Stability against breakup of ⁹Be p̄ p̄ π⁻

Four point charges move in continuous three-dimensional space, with H = Σ pᵢ²/2mᵢ + Σᵢ<ⱼ qᵢqⱼ/rᵢⱼ and ħ = 1. Particles 1 to 4 are ⁹Be, p̄, p̄, π⁻, with charges +4, −1, −1, −1 and masses 79.43, 8.88, 8.88, 1.321 in muon masses, so that energies are in muonic hartree. Only Coulomb forces act, and nothing decays. E is the bottom of the spectrum, at zero total momentum, with identical particles symmetric in space. Labels such as 12 name groups of particles. Is there a bound state, and by how much?

All bounds are rounded outwards (lower ones down, upper ones up). Percentages come from the printed numbers and, except the first trial function's, are rounded down.

By the HVZ theorem the continuum starts at the lowest breakup into two fragments. A trial energy proves binding only against lower bounds on those. A fragment with no attraction counts as 0, and a pair with attraction −g/r and ν = 1/mᵢ + 1/mⱼ has −g²/(2ν). Triples are bounded below by a verified local energy (Barta) or by their pairs. Upper bounds come from Gaussians or from their own breakups. Rounded outwards:
12 (⁹Be p̄), 13: g = 4, ν = 1/79.43 + 1/8.88, energy [−63.897, −63.896]
14 (⁹Be π⁻): g = 4, ν = 1/79.43 + 1/1.321, energy [−10.396, −10.395]
123 (⁹Be p̄ p̄): [−109.106, −108.929], at least 70% below its pair 12
124 (⁹Be p̄ π⁻), 134: [−69.959, −69.844], at least 9.3% below its pair 12

The breakups, up to symmetry, are:
fragments | their charges | energy
123 + 4 | +2, −1 | [−109.106, −108.929]
124 + 3 | +2, −1 | [−69.959, −69.844]
12 + 34 | +3, −2 | [−63.897, −63.896]
14 + 23 | +3, −2 | [−10.396, −10.395]
234 + 1 | −3, +4 | 0
The lowest is 123 + 4. If the lowest breakup has oppositely charged fragments, their 1/r tail binds them. Here every breakup is of that type. So the system is bound whatever a trial function gives.

A first trial function is exp(−Σ aᵢⱼrᵢⱼ²), with a₁₂ = a₁₃ = 240, a₁₄ = 2.0 and the rest zero. Its kinetic energy is (3/2)Σaν ≈ (3/2)(2 × 240 × 0.1252 + 2.0 × 0.7696) ≈ 92.5. Each ⟨1/r⟩ is √(8/(πΩ)), where Ω is the pair's resistance in a network of conductances aᵢⱼ: Ω₁₂ = Ω₁₃ = 0.004167, Ω₁₄ = 0.5000, Ω₂₃ = 0.008333, Ω₂₄ = Ω₃₄ = 0.5042. The potential energy is −8 × 24.72 − 4 × 2.257 + 17.48 + 2 × 2.247 ≈ −184.8. The total, about −92.3, is 15% short of −109.106.

Sums of such Gaussians, symmetrized and with every aᵢⱼ locally optimized as a random search adds terms, under a growing cap on their widths, give in ball arithmetic the upper bounds U. Margins are relative, and rounded down.
Gaussians | U | margin below −109.106 | below −108.929 (no proof) | seconds
1 | −99.9 | −8.44% | −8.29% | 0.02
3 | −110.1 | 0.911% | 1.07% | 0.08
8 | −111.2 | 1.91% | 2.08% | 0.3
20 | −111.561 | 2.25% | 2.41% | 1.0
60 | −111.613 | 2.29% | 2.46% | 2.7
200 | −111.615 | 2.29% | 2.46% | 13

U first passes −109.106 with three Gaussians. The system is bound, by at least 2.50. A separate splitting of H into triples gives E ≥ −112.78, so the binding energy is at most 3.86.

In the last trial state (⟨1/r⟩ is rounded so as to raise the energy, and ⟨r⟩ is uncertified):
pairs | qᵢqⱼ | ⟨1/r⟩ | ⟨r⟩ | ⟨r⟩ of the pair alone
12, 13 | −4 | 29.436 | 0.0519 | 0.0470
14 | −4 | 2.7156 | 0.559 | 0.289
23 | +1 | 17.790 | 0.0761 | –
24, 34 | +1 | 2.6655 | 0.562 | –